Bounds on the spin states of a linear bridge between two t₂g³ ions

The cluster has eight orbitals and 10 electrons, with model parameters in eV:
- ion A: orbitals xz, yz and xy at ε = −6.6, with xy raised by 0.5; U = 4, J = 0.6
- ligand L: orbitals x and y at ε = −6; U = 4, J = 1.2
- ion B: orbitals xz, yz and xy at ε = −6.6; U = 4, J = 0.6
Each atom has Σ εᵢnᵢ + U Σ nᵢ↑nᵢ↓, plus Kanamori's (U − 5J/2)nᵢnⱼ − 2J Sᵢ·Sⱼ + J(c†ᵢ↑c†ᵢ↓cⱼ↓cⱼ↑ + h.c.) for each pair of its orbitals. The hopping −t Σσ (c†ᵢσ cⱼσ + h.c.) has t = 0.9 for A(xz)–L(x), A(yz)–L(y), B(xz)–L(x) and B(yz)–L(y).

E(S) is this finite model's lowest energy with total spin S, measured from −37.9 eV, the rounded minimum without hopping. Which spin is lowest, and how much of the Hilbert space does a proof need?

Bounds are rounded outwards (lower ones down, upper ones up, after a tiny safety margin that can shift even round values). Unless stated otherwise, differences and percentages come from the printed numbers, and those marked ≤ are rounded up.

Write n(s) for an atom with n electrons and spin s. The atomic multiplets used below are
- A: 2(1) at −10.5; 3(3/2) at −12.7; 3(1/2) at −10.9 and −9.7; 4(1) at −9.7; 5(1/2) at −4.5
- L: 2(1) at −11.6; 2(0) at −9.2 and −6.8; 3(1/2) at −12; 4(0) at −12
- B: 2(1) at −11; 3(3/2) at −13.2; 3(1/2) at −11.4; 4(1) at −10.2; 5(1/2) at −5

Sort the states of spin S into classes by the multiplet on each atom. If a state's parts have lengths xₖ, then ⟨H⟩ ≥ Σ fₖxₖ² − 2Σ τₖₗxₖxₗ, where fₖ is class k's atomic energy and τₖₗ, for l < k, is the norm of the hopping between two classes. So this comparison matrix's lowest eigenvalue bounds E(S) from below. H also conserves the parity of the electron count in each of {A(xz), L(x), B(xz)}, {A(yz), L(y), B(yz)}, A(xy) and B(xy), so each parity sector can have its own matrix, and E(S) is at least the least of their bounds. Numerically a lowest state lies in (even, even, odd, odd) for S = 0 and 3. There the matrix has 49 classes for S = 0 and six classes for S = 3, of which the table lists the main ones.

class | A L B | f | τ to earlier rows, S = 0 | τ to earlier rows, S = 3 | x² at the bound, S = 0 | true weight
1 | 3(3/2) 4(0) 3(3/2) | 0 | – | – | 0.719 | 0.739
2 | 3(3/2) 3(1/2) 4(1) | 3 | 1.27 to 1 | 1.27 to 1 | 0.118 | 0.117
3 | 4(1) 3(1/2) 3(3/2) | 3 | 1.27 to 1 | 1.27 to 1 | 0.118 | 0.117
4 | 3(1/2) 4(0) 3(1/2) | 3.6 | – | no such state | 0.001 | 0.0002
5 | 3(1/2) 3(1/2) 4(1) | 4.8 | 1.10 to 4 | no such state | 0.004 | 0.0009
6 | 4(1) 3(1/2) 3(1/2) | 4.8 | 1.10 to 4 | no such state | 0.004 | 0.0009
7 | 2(1) 4(0) 4(1) | 5.2 | 1.04 to 2, 0.972 to 5 | no such state | 0.005 | 0.004
8 | 4(1) 4(0) 2(1) | 5.2 | 1.04 to 3, 0.972 to 6 | no such state | 0.005 | 0.004
9 | 3(1/2) 3(1/2) 4(1) | 6 | 0.636 to 7 | no such state | 0.001 | 0.0003
10 | 4(1) 2(1) 4(1) | 6.4 | 0.520 to 2, 0.520 to 3, 0.972 to 5, 0.972 to 6, 0.636 to 9 | 0.900 to 2, 0.900 to 3 | 0.005 | 0.004
11 | 3(3/2) 2(1) 5(1/2) | 8.6 | 1.27 to 2 | 1.27 to 2 | 0.003 | 0.002
12 | 5(1/2) 2(1) 3(3/2) | 8.6 | 1.27 to 3 | 1.27 to 3 | 0.002 | 0.002
13 | 4(1) 2(0) 4(1) | 8.8 | 1.04 to 2, 1.04 to 3, 0.900 to 5, 0.900 to 6, 0.636 to 9 | no such state | 0.008 | 0.006
14 | 4(1) 2(0) 4(1) | 11.2 | 0.735 to 2, 0.735 to 3, 0.687 to 5, 0.687 to 6, 0.450 to 9 | no such state | 0.003 | 0.002
the rest | … | … | … | … | 0.004 | 0.001

With their entries unrounded, the whole matrices' lowest eigenvalues are at least −1.0332 and −0.9187. Next, keep all states below a cut in f. Alone they give an upper bound. Keeping their coupling to the rest, whose own block is replaced by floors from its comparison matrix, gives a lower bound. For S = 0 the cuts keep 1, 1, 176, 528 and 940 of 1176 states. The last row is a verified diagonalization, and the others took 16 s in all.

method | E(0) | E(1) | E(2) | E(3)
classes by charge alone | ≥ −1.829 | ≥ −1.829 | ≥ −1.605 | ≥ −0.919
classes by multiplet | ≥ −1.042 | ≥ −1.687 | ≥ −1.490 | ≥ −0.919
classes by multiplet and parity | ≥ −1.034 | ≥ −1.424 | ≥ −1.302 | ≥ −0.919
cut at 1 eV | [−1.034, 0.001] | [−1.424, 0.001] | [−1.302, 0.001] | [−0.919, 0.001]
cut at 3 eV | [−1.034, 0.001] | [−1.424, 0.001] | [−1.302, 0.001] | [−0.919, 0.001]
cut at 6 eV | [−1.034, −0.877] | [−1.232, −0.871] | [−1.046, −0.860] | [−0.919, −0.843]
cut at 10 eV | [−1.023, −0.980] | [−1.009, −0.970] | [−0.966, −0.949] | [−0.919, −0.918]
cut at 16 eV | [−1.012, −1.004] | [−0.996, −0.990] | [−0.965, −0.962] | [−0.919, −0.918]
all states | [−1.0107, −1.0106] | [−0.9955, −0.9954] | [−0.9648, −0.9647] | [−0.9187, −0.9186]

For S = 0 the multiplet bound in the sector shown misses the last row's upper end by 0.0226 eV, or 2.2% of |E(0)|, which measures the gain from hopping. Making the true state's couplings between classes all negative accounts for 15% of the unrounded slack; that part is interference around loops of classes. The ground state is a singlet, and the triplet is 15.1 to 15.3 meV higher. Given its upper bound, the rows down to the cut at 10 eV already exclude the other spins shown. Comparing the bounds by multiplet and parity with each other would wrongly favour S = 1. Successive intervals from S = 0 are in the ratio 1 : 2.02 : 3.03, where a Heisenberg coupling gives 1 : 2 : 3 and pure double exchange gives equal ones.

With every hopping scaled, the bound by multiplet and parity and a numerical eigenvector give these brackets.

factor | E(0) | E(1) | E(2) | E(3) | width/|E(0)|
0.25 | [−0.06716, −0.06714] | [−0.0685, −0.0670] | [−0.0685, −0.0668] | [−0.06663, −0.06662] | ≤0.03%
0.5 | [−0.26503, −0.26466] | [−0.287, −0.263] | [−0.287, −0.260] | [−0.25710, −0.25709] | 0.14%
1.5 | [−2.425, −2.158] | [−3.844, −2.102] | [−3.056, −1.986] | [−1.81355, −1.81354] | 12%
2 | [−4.627, −3.644] | [−6.840, −3.532] | [−5.192, −3.241] | [−2.83675, −2.83674] | 27%